NO¹⁴⁺ at a bond length of 6, lowest δ state: a lower bound from the local energy, built term by term

An electron moves around two fixed nuclei on the z axis: A, of charge 8, at z = −3, and B, of charge 7, at z = 3. Its distances are a from A and b from B. E is the lowest level with angular momentum 2 about the z axis. In atomic units, without the constant Coulomb energy between A and B,
  H = −∇²/2 + V, with V = −8/a − 7/b.
A large variational calculation gives E ≈ −4.71022 (computed), and the continuum for this symmetry starts at 0. The task is to prove a lower bound without a basis set.

The configurations are |a − b| ≤ 6 ≤ a + b. Let c = (a² + b² − 36)/(2ab), the cosine of the angle between the directions to A and B. The lowest state is unique and has no nodes beyond those that its symmetry forces, so it is χ times a function of a and b, where χ = (x + iy)². As ∇²χ = 0, ∇²(χf) = χΔf, where Δf = ∇²f + 2∇χ·∇f/χ. Then
  |∇a|² = 1, |∇b|² = 1, ∇a·∇b = c, Δa = 6/a, Δb = 6/b.

The local energy of φ = χ exp(−S) is
  W = Hφ/φ = V + ΔS/2 − |∇S|²/2.
For any state ψ of this form, integration by parts gives ⟨ψ|H − W|ψ⟩ = ∫|∇ψ − ψ∇φ/φ|²/2 ≥ 0, so E ≥ inf W (Barta's inequality). Here S must be finite inside the region. It may have cusps, but no kink across a surface, which would add a delta function to W. W is concave in the coefficients of S, so optimizing them is a convex problem with one constraint for each configuration, and only a few constraints are active. Adding a multiple of f to S changes W at the rate Δf/2 − ∇S·∇f. It can raise the best bound by at most its coefficient times the sum of these rates, weighted by the active constraints' Lagrange multipliers. Limits are for ε → 0⁺. Where W diverges, the constraint is that its leading coefficient is not negative, and the rates are those of that coefficient. The rates use the printed coefficients. Multipliers and optimized values are only computed. The multipliers add up to 1, apart from those where W diverges, and negligible ones are left out. “Proved” means that W ≥ the bound, with its denominators cleared, was verified rigorously for all configurations by Bernstein subdivision. Proved bounds are rounded down, and the gaps and their percentages come from the bounds and E as printed.

Start with S = αa + βb, for which
  W = (3α − 8)/a + (3β − 7)/b − α²/2 − β²/2 − αβc.
With β = 2.34 and α = 2.7, E ≥ −12.8 is proved, which leaves a gap of 8.1 to the computed E.
At the optimum, the active constraints are:
  (1) a = 2, b = 8 (on the axis, on the side of A): W = −α²/2 − αβ − β²/2 + 3α/2 + 3β/8 − 39/8, multiplier 1
  (2) a = 6 + ε, b = ε (at B): εW → 3β − 7, multiplier 1.5
  (3) a = ε, b = 6 + ε (at A): εW → 3α − 8, multiplier 1.2
Constraint (1) lies on a = b − 6, where
  W = (3β − 7)/b − (α + β)²/2 + (3α − 8)/(b − 6).

Each new term comes from a scan of simple ones, with constants sized from the variational wave function. Every candidate in turn is added, with all the coefficients roughly optimized, and one is picked by how much of the gap it closes, with a penalty for a long Δf. The other candidates shown are sampled afterwards, favouring those that gain, but leaving out any that beat it or nearly tie. Pairs of the candidates shown are tried too, though some may be skipped. A pair is kept only if it looks clearly better than those tried that include the term picked and have no tiny coefficient. The search also tries dropping a term that it added earlier, or changing any constant in it. These tries are reported only when they are adopted.

Round 1. About 45 candidates are tried for a term γf, including these:
  f = ab/(a + b), Δf = −6(12ab − a⁴ − a³b − ab³ − b⁴)/(ab(a + b)³).
  f = ln(10 + a + b), Δf = 6/(a(10 + a + b)) + 6/(b(10 + a + b)) − 2(1 + c)/(10 + a + b)².
  f = (a − b)⁴, Δf = 24(a − b)³/a − 24(a − b)³/b + 24(1 − c)(a − b)².
  f = 1/(a² + b²), Δf = −12(24 + a² + b²)/(a² + b²)³.
  f = a/(5 + b), Δf = 6/(a(5 + b)) − 6a/(b(5 + b)²) − 2c/(5 + b)² + 2a/(5 + b)³.
  f = ln(50 + (a − b)²), Δf = 12(a − b)/(a(50 + (a − b)²)) − 12(a − b)/(b(50 + (a − b)²)) + 4(1 − c)/(50 + (a − b)²) + 8(a − b)²(c − 1)/(50 + (a − b)²)².
One more from the sample is left out, because its weighted sum of rates is unreliable.
With all the coefficients optimized again:
  f | rates at (1), (2), (3) | weighted sum | best γ | bound
  ab/(a + b) | −2.5, 3, 3 | 5.6 | 3.1 | −5.04
  ln(10 + a + b) | −0.42, 0.19, 0.19 | 0.093 | no gain (meaning under about 1% of what is left to gain)
  (a − b)⁴ | −970, −2600, −2600 | −8000 | −0.0017 | −5.14
  1/(a² + b²) | 0.020, 0, 0 | 0.02 | no gain
  a/(5 + b) | −0.22, −0.72, 0.27 | −0.98 | −15 | −7.88
  ln(50 + (a − b)²) | −0.16, −0.42, −0.42 | −1.3 | −8.2 | −4.77
Keep ln(50 + (a − b)²), so that S = αa + βb + γ ln(50 + (a − b)²).
With γ = −8.2, β = 1.21 and α = 1.56, E ≥ −4.771 is proved, which leaves a gap of 0.061.
At the optimum, the active constraints are:
  (1) a = 1.12, b = 6.06 (on the side of A): multiplier 0.994
  (2) a = 6.6, b = 0.6 (on the axis, on the side of B): multiplier 0.006
Constraint (2) lies on a = 6 + b, where
  W = (129β − 18γ − 301)/(43b) − (α + β)²/2 + (129α + 18γ − 344)/(43(6 + b)).

Round 2. About 40 candidates are tried for a term δf, including these:
  f = 1/(a² + b²).
  f = ln(0.5 + a²), Δf = 14/(0.5 + a²) − 4a²/(0.5 + a²)².
  f = ln(a + b), Δf = 6/(a(a + b)) + 6/(b(a + b)) − 2(1 + c)/(a + b)².
  f = 1/(a + b), Δf = −6/(a(a + b)²) − 6/(b(a + b)²) + 4(1 + c)/(a + b)³.
  f = a², Δf = 14. It makes ε²W → −2δ² at a = 1/ε + 6, b = 1/ε, so δ = 0.
  f = (a − b)²/(10 + (a − b)²), Δf = 20(360 − 178a² + 356ab − 178b² − 3a⁴ + 12a³b − 18a²b² + 12ab³ − 3b⁴)/(ab(10 + a² − 2ab + b²)³).
  f = ln(3 + a + b), Δf = 6/(a(3 + a + b)) + 6/(b(3 + a + b)) − 2(1 + c)/(3 + a + b)².
With all the coefficients optimized again:
  f | rates at (1), (2) | weighted sum | best δ | bound
  1/(a² + b²) | 0.0016, 0.016 | 0.0017 | 7.2 | −4.758
  ln(0.5 + a²) | −0.23, −0.72 | −0.23 | −0.065 | −4.757
  ln(a + b) | −0.022, −0.050 | −0.022 | −0.62 | −4.756
  1/(a + b) | 0.0062, 0.012 | 0.0062 | 2.0 | −4.758
  (a − b)²/(10 + (a − b)²) | −0.029, −0.26 | −0.030 | −1.2 | −4.742
  ln(3 + a + b) | −0.011, −0.028 | −0.011 | −1.3 | −4.755
Keep (a − b)²/(10 + (a − b)²), so that S = αa + βb + γ ln(50 + (a − b)²) + δ(a − b)²/(10 + (a − b)²).
With δ = −1.2, γ = −8, β = 1.26 and α = 1.502, E ≥ −4.743 is proved, which leaves a gap of 0.033.
At the optimum, the active constraints are:
  (1) a = 1.37, b = 5.82 (on the side of A): multiplier 0.829
  (2) a = 0.6, b = 6.6 (on the axis, on the side of A): multiplier 0.17
  (3) a = 6.6, b = 0.6 (on the axis, on the side of B): multiplier 0.001

Round 3. About 40 candidates are tried for a term ηf, including these:
  f = ln(0.5 + a²).
  f = (a − b)⁴.
  f = ln(7 + a − b), Δf = 6/(a(7 + a − b)) − 6/(b(7 + a − b)) + 2(c − 1)/(7 + a − b)².
One more from the sample is left out, because its weighted sum of rates is unreliable.
With all the coefficients optimized again:
  f | rates at (1), (2), (3) | weighted sum | best η | bound
  ln(0.5 + a²) | −0.76, 3.3, −0.71 | −0.070 | −0.061 | −4.738
  (a − b)⁴ | 550, −3900, −3900 | −210 | −0.000087 | −4.727
  ln(7 + a − b) | −0.50, 4.5, −0.35 | 0.35 | 0.076 | −4.729
Keep (a − b)⁴, so that S = αa + βb + γ ln(50 + (a − b)²) + δ(a − b)²/(10 + (a − b)²) + η(a − b)⁴.
With η = −0.00009, δ = −2.1, γ = −6.9, β = 1.226 and α = 1.527, E ≥ −4.7269 is proved, which leaves a gap of 0.017.
At the optimum, the active constraints are:
  (1) a = 0.94, b = 6.24 (on the side of A): multiplier 0.63
  (2) a = 1.66, b = 5.53 (on the side of A): multiplier 0.37

Round 4. About 35 candidates are tried for a term ζf, including these:
  f = ln(3 + a + b).
  f = ln(10 + b²), Δf = 14/(10 + b²) − 4b²/(10 + b²)².
  f = a/(5 + b).
  f = ab/(10 + ab), Δf = −10(360 − 70a² − 36ab − 70b² − 3a³b − 3ab³)/(ab(10 + ab)³).
  f = 1/(a + b).
The rates are left out, because not all their weighted sums are reliable.
With all the coefficients optimized again:
  f | best ζ | bound
  ln(3 + a + b) | −1.3 | −4.7119
  ln(10 + b²) | −0.79 | −4.7234
  a/(5 + b) | −2.0 | −4.7185
  ab/(10 + ab) | −0.063 | −4.7242
  1/(a + b) | 2.1 | −4.7142
Keep ln(3 + a + b), so that S = αa + βb + γ ln(50 + (a − b)²) + δ(a − b)²/(10 + (a − b)²) + η(a − b)⁴ + ζ ln(3 + a + b).
With ζ = −1.34, η = −0.000088, δ = −2.05, γ = −6.8, β = 1.3428 and α = 1.6757, E ≥ −4.71189 is proved, which leaves a gap of 0.0017.

So far, S = 1.6757a + 1.3428b − 6.8 ln(50 + (a − b)²) − 2.05(a − b)²/(10 + (a − b)²) − 0.000088(a − b)⁴ − 1.34 ln(3 + a + b)
gives E ≥ −4.71189. The gap is 0.021% of the first one, and 0.035% of the binding energy. Optimized, all the terms give −4.71185, and leaving out one that was added earlier would give:
  without ln(50 + (a − b)²): −4.900
  without (a − b)²/(10 + (a − b)²): −4.744
  without (a − b)⁴: −4.7274

The search went further. Those steps are left out, as each gained little or was not proved, but they did lead to a better bound. The best one proved is E ≥ −4.7118, which leaves a gap of 0.0016, and comes from
  S = 1.6778a + 1.3407b − 6.76 ln(50 + (a − b)²) − 2.07(a − b)²/(10 + (a − b)²) − 0.000094(a − b)⁴ − 1.34 ln(3 + a + b) − 0.002 ln(6.5 + a − b).